Two-mode Dicke model of 10 qubits

N = 10 qubits with Pauli matrices X, Y, Z couple to two untruncated modes through q = a + a†, q′ = b + b† and y = ΣXᵢ/√N. In units of a's quantum,
H = a†a + 2.25b†b + 0.75ΣZᵢ + 0.3qy + 0.25q′y.
Enclose the ground energy E over all spin sectors, and ⟨q²⟩.

Bounds and percentage ranges are rounded outwards (lower ends down, upper ends up), and product states' energies are rounded up. Gaps and percentage errors come from the printed numbers.

With |A|² = A†A, a†a = |a − a†|²/4 + q²/4 − 1/2, so the commuting coordinates x = (q, q′, y) have the potential xᵀKx/4, with K = [1, 0, 0.6; 0, 2.25, 0.5; 0.6, 0.5, 0]. The qubits' splitting is Δ = 1.5. If their total spin were an oscillator (Holstein–Primakoff), the squared frequencies would be the eigenvalues of diag(1, 2.25, 1.5)(K + diag(0, 0, 1.5)), so z³ − 8.3125z² + 17.319375z − 7.813125 = 0 and z ≈ 0.624, 2.34, 5.35. The unrounded roots estimate E as (Σ√z − 4.75)/2 − 7.5 ≈ −7.55873. A product state with ⟨X⟩ = 0, and each mode in its best Gaussian state, gives E ≤ −7.50000. Ritz's method on 19470 permutation-symmetric states about it gives E ≤ −7.55811, a gain of C ≈ 0.0581.

From below, subtract |A|²/4 for one operator A on each mode and each qubit, as if the ground state were a Gaussian in x.
For a: A = (a − a†) + 0.951q − 0.016q′ + 0.252y. Its commutator leaves (0.951 − 1)/2 = −0.0245.
For b: A = 1.5(b − b†) − 0.024q + 1.49q′ + 0.205y. Its commutator leaves (2.235 − 2.25)/2 = −0.0075.
For a qubit: A = −icY + 1.233(X − y/√10) + (0.306q + 0.166q′ + 1.188y)/√10. Its own X has the weight 1.233 + (1.188 − 1.233)/10 = 1.2285, so c = 1.5/1.2285 ≈ 1.221001 makes the commutator supply 0.75Z. In the sum over the group, Σ(X − y/√N)² = N − y² and its cross terms cancel, so the group costs 10(c² + 1.233²)/4 ≤ 7.52784.
Let W's rows be the linear forms in x that end each A. What is left of K is
K + diag(0, 0, 1.233²) − WᵀW = [0.001387, 0.00018, 0.00174; 0.00018, 0.002088, 0.001374; 0.00174, 0.001374, 0.003416].
That is positive semidefinite, with the nonzero pivots 0.0014, 0.0021, 5.9e-4, so E ≥ −0.0245 − 0.0075 − 7.52784 = −7.55984.

With more digits, and with parts of W left out:
restriction | lower bound | gap/C | time
no x in the modes' A (adiabatic) | −9.126 | 27 | 10 ms
W diagonal | −8.154 | 10 | 10 ms
no q or q′ in the qubits' A | −7.628 | 1.2 | 10 ms
no y in the modes' A | −7.610 | 0.89 | 10 ms
no restriction | −7.55831 | 0.0034 | 10 ms
The oscillator estimate is too low by 0.72% to 1.1% of C.

Re-optimized squares give H + 0.01q² ≥ −7.54714 and H − 0.01q² ≥ −7.56978. Subtracting E ≤ −7.55811 and dividing shows 1.097 ≤ ⟨q²⟩ ≤ 1.167 in the ground state, where a's vacuum has 1.

With one thing changed, and C taken afresh in each row:
change | product state's ⟨X⟩ | its energy | oscillator estimate | E | gap/C
mode–qubit couplings × 0.25 | 0 | −7.5000000 | −7.5033115 | [−7.5033107, −7.5033099] | 2.4e-4
× 0.5 | 0 | −7.5000000 | −7.5134946 | [−7.5134761, −7.5134679] | 6.1e-4
× 0.75 | 0 | −7.500000 | −7.531381 | [−7.531273, −7.531226] | 0.0015
× 1.5 | 0 | −7.5000 | −7.6622 | [−7.6572, −7.6544] | 0.018
× 2 | 0.605 | −7.696 | unstable | [−8.023, −7.934] | 0.37
each N × 4 | 0 | −30.000000 | −30.058729 | [−30.058623, −30.058571] | 8.9e-4
each N × 20 | 0 | −150.000000 | −150.058729 | [−150.058709, −150.058697] | 2.0e-4